An infinite doubly bridged ribbon of SnCl₂, with a cell of 7.1 bohr and model ions

The chain runs along x with period a = 7.1 bohr, and each cell holds Sn at (0, 0, 0) and Cl at ±(1/2, 3.45, 0), given as (x/a, y, z) with y and z in bohr. The atoms are clamped model ions, with Z = 4, r_c = 1.1 for Sn, and Z = 7, r_c = 0.74 for Cl. They repel as point charges, and attract an electron by −Z[erf(2r/r_c + 2) + erf(2r/r_c − 2)]/2r. Electrons, N = 18 per cell, move in all of three-dimensional space with kinetic energy p²/2 and repulsion 1/r (atomic units). Bound the ground-state energy per cell, e, in the limit of long periodic supercells.

Bounds are rounded outwards (lower ones down, upper ones up). Gaps and percentages come from the printed numbers.

From below. Replace the repulsion by erf(r/s)/r with s = 1.4, which is smaller and has a positive Fourier transform. Its energy then lies above its tangent at any reference charge (Onsager). Neutralize each ion by Gaussian clouds ∝ exp(−r²/w²), with the charges Sn 2.1 (w = 2.4) + 1.9 (w = 2.7); Cl 7 (w = 1.5). The electrons become independent, and a cloud of charge q adds q erf(r/√(w² + s²))/r to its ion's potential, which makes it short-ranged:

r | 0.4 | 0.8 | 2 | 3 | 4
Sn | 1.2 | 0.42 | −0.64 | −0.19 | −0.052
Cl | 2.1 | −1.5 | −0.59 | −0.090 | −0.010

The constants per cell are −N/(s√π) = −7.254 for the electrons' self-energy, −24.094 for the clouds', and 0.759 from the leftover repulsions Σqq′ erfc(d/√(w² + w′² + s²))/d between sites at distance d. They come from these pairs, at unrounded d:

pair | d | number per cell | energy
Sn–Cl | 4.950 | 4 | 0.735
Sn–Sn | 7.100 | 1 | 0.022
Cl–Cl | 7.100 | 2 | 0.001
others | – | – | 0.0009

Neumann walls can only lower the levels, so cut space at a centred tube of cross-section 16 × 12. Outside it the potential exceeds −0.0027, so nothing there lies below the Fermi level, −0.0995. Each screened ion's potential is negative from the walls on, so adding its mirror images lowers the potential inside and makes it periodic. Those bands are certified with 4536 cosine and plane waves, where a Schur complement for the others costs 0.039, and on 16 k-points, where concavity in k costs 0.0069. With both allowances they sum to at least −6.438, and the occupied ones, with all but the farthest waves' part of that complement, are:

band | parity | near k = 0 | sampled range | electrons | energy
1 | even in y, even in z | −0.809 | −0.809 to −0.804 | 2 | −1.613
2 | odd in y, even in z | −0.804 | −0.804 to −0.800 | 2 | −1.604
3 | even in y, even in z | −0.327 | −0.336 to −0.326 | 2 | −0.659
4 | odd in y, even in z | −0.234 | −0.283 to −0.234 | 2 | −0.515
5 | even in y, even in z | −0.236 | −0.277 to −0.236 | 2 | −0.525
6 | odd in y, even in z | −0.220 | −0.227 to −0.220 | 2 | −0.447
7 | even in y, odd in z | −0.225 | −0.225 to −0.210 | 2 | −0.436
8 | odd in y, odd in z | −0.211 | −0.211 to −0.202 | 2 | −0.414
9 | even in y, even in z | −0.124 | −0.124 to −0.099 | 2 | −0.216
The energies total −6.429. Concavity, the farthest waves and rounding take off another 0.009.

From above. Take Bloch orbitals that vanish on the walls (4019 waves, periodic parts frozen around each of 6 k-points). Confining the electric field to the tube can only raise its energy (Thomson), which bounds the electrostatics by an Ewald sum over mirror images, whose cores only repel. The freezing damps exchange at separation r by no more than a factor 1 − (r/23)², and what lies beyond is negative and dropped.

trial state | kinetic | ions and Hartree ≤ | exchange ≤ | e ≤ | time
unpolarized | 10.625 | −36.050 | −5.854 | −31.27 | 9 s

The lower bound depends on the clouds as follows, each with its own s. The sums list the three constants in the order above, and gaps are relative to the trial state's exchange energy.

clouds | s | constants + bands | e ≥ | gap to −31.27, over 5.854 | time
points (w = 0) | 2.2 | −4.616 − 29.235 + 0.033 − 7.556 | −41.38 | 173% | 8 s
Sn 4 (w = 2.6); Cl 7 (w = 1.5) | 1.4 | −7.254 − 24.048 + 0.808 − 6.534 | −37.03 | 98% | 8 s
Sn 2.1 (w = 2.4) + 1.9 (w = 2.7); Cl 7 (w = 1.5) | 1.4 | −7.254 − 24.094 + 0.759 − 6.438 | −37.03 | 98% | 8 s

At fixed clouds, s trades two losses, measured here in the best trial state: the dropped repulsion erfc(r/s)/r, mirror images included, and the energy of the density's fluctuations about its mean.

s | dropped repulsion | fluctuations | constants + bands | e ≥
0.63 | 0.532 | 10.7 | −16.120 − 27.460 + 0.485 − 1.473 | −44.57
0.98 | 1.29 | 5.45 | −10.363 − 26.085 + 0.578 − 2.709 | −38.58
1.4 | 2.58 | 2.93 | −7.254 − 24.094 + 0.759 − 6.438 | −37.03
1.8 | 4.07 | 1.82 | −5.642 − 22.119 + 1.014 − 11.117 | −37.87
2.1 | 5.30 | 1.33 | −4.836 − 20.691 + 1.267 − 14.799 | −39.06

The walls can also be moved in. The spreads are the electrons' uncertified rms y and z.

tube | potential outside ≥ | e ≥ (Neumann) | spread | e ≤ (Dirichlet) | spread
12 × 8 | −0.22 | −37.64 | some at the floor | −30.72 | 3.21, 1.18
14 × 10 | −0.029 | −37.08 | 3.39, 1.23 | −31.20 | 3.30, 1.23
16 × 12 | −0.0027 | −37.03 | 3.36, 1.21 | −31.27 | 3.33, 1.26

So −37.03 ≤ e ≤ −31.27, a gap of 0.320 per electron. Per cell it is 98% of the trial exchange energy and 18% of the upper bound's size. Narrowing the tube to 12 × 8 costs 0.61 below and 0.55 above, and there the proved floor outside, which is not sharp, limits the Fermi level. At s = 1.4 the two losses make up 44.8% and 50.9% of the gap, and the band sum's allowances 0.8%, which leaves 3.5% for the rest.